Random pinning in a harmonic body-centred cubic lattice: the zero-point energy

Atoms of mass 1 on the infinite body-centred cubic lattice have one displacement x each. A site has 8 neighbours. A bond costs ½K(x_i − x_j)², with K = 1, and each site has a tether x². Independently, with probability 1/2, each tether has its stiffness multiplied by 4.
Bound the quantum ground-state energy per atom, e, with ħ = 1.

Bounds and ranges, including those in percent, are rounded outwards (lower ends down, upper ends up). Gaps and other percentages come from the printed bounds.

Let ξ = 1 or 4 be the factor on a tether's stiffness, so that ξ_k = ⟨ξᵏ⟩ = 5/2, 17/2, 65/2, 257/2. With D the force-constant matrix in mass-weighted coordinates, e = ½ tr √D per atom. This is 1.563624 to 1.563625 if every ξ = 1, and 1.991908 to 1.991909 if every ξ = 4. It is jointly concave in the ξ's and, as a trace norm, jointly convex in their square roots. By Jensen's inequality, the uniform crystal with ξ = 5/2 gives e ≤ 1.7916, and that with ξ = 9/4 = ⟨√ξ⟩² gives e ≥ 1.7557. Raising one ξ lowers D^(−1/2), and with it the slope of e in any other, so e is also concave in the probability. Two pure domains thus give e ≥ 1/2 × 1.563624 + 1/2 × 1.991908 ≥ 1.7777.

At most μ₀ = 1 mode per atom can have ω > 0. The moments μ_k = tr Dᵏ per atom are sums over closed walks on the atoms. Staying has the weight (8 + 2ξ)/m, and stepping along a bond −K/m. Using one tether j times brings a factor ξ_j:
μ₁ = 8 + 2ξ₁ = 13
μ₂ = 72 + 32ξ₁ + 4ξ₂ = 186
μ₃ = 704 + 432ξ₁ + 96ξ₂ + 8ξ₃ = 2860
μ₄ = 7384 + 5632ξ₁ + 1664ξ₂ + 64ξ₁² + 256ξ₃ + 16ξ₄ = 46384

Now 2e sums ω over the modes, and μ_k sums ω²ᵏ. By Hölder's inequality, e ≤ ½√(μ₀μ₁) ≤ 1.8028 and e ≥ ½√(μ₁³/μ₂) ≥ 1.7184. Polynomials that are nonnegative for ω ≥ 0 and have no odd power beyond ω, summed over the modes, do better:
(ω − 3)²(ω − 4)²(ω² + 14ω + 61) = ω⁶ − 62ω⁴ + 2245ω² − 8232ω + 8784 ≥ 0, so 16464e ≤ 8784μ₀ + 2245μ₁ − 62μ₂ + μ₃, or e ≤ 1.7795.
ω(ω − 3)²(ω − 4)²(61ω³ + 854ω² + 4309ω + 8232) = 61ω⁸ − 3194ω⁶ + 64621ω⁴ − 762480ω² + 1185408ω ≥ 0, so 2370816e ≥ 762480μ₁ − 64621μ₂ + 3194μ₃ − 61μ₄, or e ≥ 1.7707.

Such polynomials with n double roots need the moments up to μ_2n, and the best roots are Gauss nodes. The moments are exact, from an expansion in the fluctuations of ξ with the listed number of terms.
n | μ_2n/μ_(2n−1) | terms | e ≥ | e ≤ | gap/upper bound | seconds from n − 1 to n
2 | 16.2 | 52 | 1.7731 | 1.7794 | 0.35% | 0.002
3 | 17.4 | 232 | 1.77760 | 1.77849 | 0.050% | 0.004
4 | 18.2 | 1004 | 1.778281 | 1.778398 | 0.0066% | 0.008
5 | 18.8 | 4260 | 1.778370 | 1.778390 | 0.0011% | 0.02
6 | 19.3 | 17786 | 1.778385 | 1.778389 | 0.00022% | 0.09
In all, 1.778385 ≤ e ≤ 1.778389.

The random mixture lies 0.034% to 0.036% above two pure domains. At other probabilities, with n = 8:
probability | μ₁ | μ₂ | e ≥ | e ≤ | excess over domains
0.1 | 10.6 | 123.6 | 1.606690 | 1.606692 | 0.014% to 0.015%
0.25 | 11.5 | 147 | 1.671179 | 1.671180 | 0.028% to 0.030%
0.75 | 14.5 | 225 | 1.885288 | 1.885289 | 0.023% to 0.024%
0.9 | 15.4 | 248.4 | 1.949292 | 1.949293 | 0.010% to 0.011%